Effective mass along ∇x from the ground state's density, in a rectangular lattice with plane group p2mg

In the infinite continuum, H = −∇² + (∇²√ρ)/√ρ has ground state √ρ, where

ρ = 1 + 0.5 C₁ − 0.35 C₂ + 0.5 C₃
C₁ = cos y
C₂ = sin x sin y
C₃ = cos 2y

The coordinates are the phases of the reciprocal basis vectors, in which ∇² = ∂x² + 0.75∂y². For small k along ∇x the lowest band is φ|k|². Bound φ = m/m*, which is also a mean-field condensate's superfluid fraction at this density.

Bounds are rounded outwards (lower ones down, upper ones up). Percentages come from the printed numbers.

For periodic u, the state √ρ exp(iκ(x + u)) has energy κ²J, where J = ⟨ρ|∇(x + u)|²⟩ is a mean over the cell. The best u is exact to order κ², so φ = min J. Subdividing the cell proves 0.09 ≤ ρ ≤ 2.03, so φ ≥ 0.09. By Cauchy–Schwarz, any conserved current also gives a lower bound. A uniform one gives φ ≥ 1/⟨1/ρ⟩ ≥ 0.65, and straight streamlines (Leggett) the mean of each line's harmonic mean, φ ≥ 0.94. At fixed x, ρ averages to 1, so no u(x) improves on φ ≤ 1.

Any u has a residual r = ∇·ρ∇(x + u), and correcting it would lower J by exactly ⟨r (−∇·ρ∇)⁻¹ r⟩. Replacing ρ there by its extremes puts the minimum between J − R/0.09 and J − R/2.03, where R = ⟨r (−∇²)⁻¹ r⟩. These five waves are needed, with −∇²f = tf:

wave | t | mean square
f₁ = cos x sin y | 1.75 | 1/4
f₂ = sin 2x | 4 | 1/2
f₃ = cos x sin 2y | 4 | 1/4
f₄ = sin 2x cos 2y | 7 | 1/4
f₅ = cos x sin 3y | 7.75 | 1/4

∇x·∇C₁ = 0, ∇x·∇C₂ = f₁ and ∇x·∇C₃ = 0. So u = 0 has r = −0.35 f₁ and R = 0.35²×(1/4)/1.75 ≈ 0.01750, giving 0.805 ≤ φ ≤ 0.992, which gains nothing from below. Next vary u in f₁.

−∇·(C₁∇f₁) = (5/4) f₃
−∇·(C₂∇f₁) = (1/2) f₂ − (7/8) f₄
−∇·(C₃∇f₁) = −(1/8) f₁ + (13/8) f₅

With coefficient c₁, J = 1 + 0.175 c₁ + 0.421875 c₁². Near its minimum, u = −0.21 f₁ has J ≈ 0.9819 and
r = 0.004375 f₁ − 0.03675 f₂ + 0.13125 f₃ + 0.0643125 f₄ + 0.170625 f₅.
Then R ≈ 0.00234 (its largest parts being 46% from f₃, 40% from f₅ and 7.2% from f₂), so 0.955 ≤ φ ≤ 0.981. The best u has the symmetry of ∇x·∇ρ, and all such waves up to a cutoff give:

symmetrized waves in u | J ≤ | φ ≥ | φ ≤ | width/(1 − φ) | time
1 with t ≤ 1.75 | 0.982 | 0.956 | 0.981 | 119% | 0.9 ms
3 with t ≤ 4 | 0.981 | 0.969 | 0.981 | 57% | 2 ms
7 with t ≤ 9.75 | 0.9795 | 0.9750 | 0.9793 | 20% | 5 ms
16 with t ≤ 19.75 | 0.97905 | 0.97812 | 0.97901 | 4.2% | 0.8 ms
36 with t ≤ 43 | 0.978920 | 0.978824 | 0.978915 | 0.43% | 1 ms
80 with t ≤ 94.75 | 0.9789041 | 0.9788985 | 0.9789038 | 0.025% | 7 ms
176 with t ≤ 202.75 | 0.97890305 | 0.97890288 | 0.97890304 | 0.00076% | 8 ms

So 1.02155163 ≤ m*/m ≤ 1.02155181. The table's percentages take 1 − φ as 0.02109696. Second order in ρ − 1 gives 1 − 0.01750, which is provably too high, by about 17% of 1 − φ. Along ∇y, φ lies in [0.7515, 0.7516], so that direction is heavier.

Changing the modulation gives:

ρ | second order | certified φ
1 + 0.25 C₁ − 0.175 C₂ + 0.25 C₃ | 0.9956 | [0.9954, 0.9955]
1 − 0.25 C₁ + 0.175 C₂ − 0.25 C₃ | 0.9956 | [0.9955, 0.9956]
1 − 0.35 C₂ + 0.5 C₃ | 0.9825 | [0.9800, 0.9801]
1 + 0.5 C₁ + 0.5 C₃ | 1 | 1
1 + 0.5 C₁ − 0.35 C₂ | 0.9825 | [0.9810, 0.9811]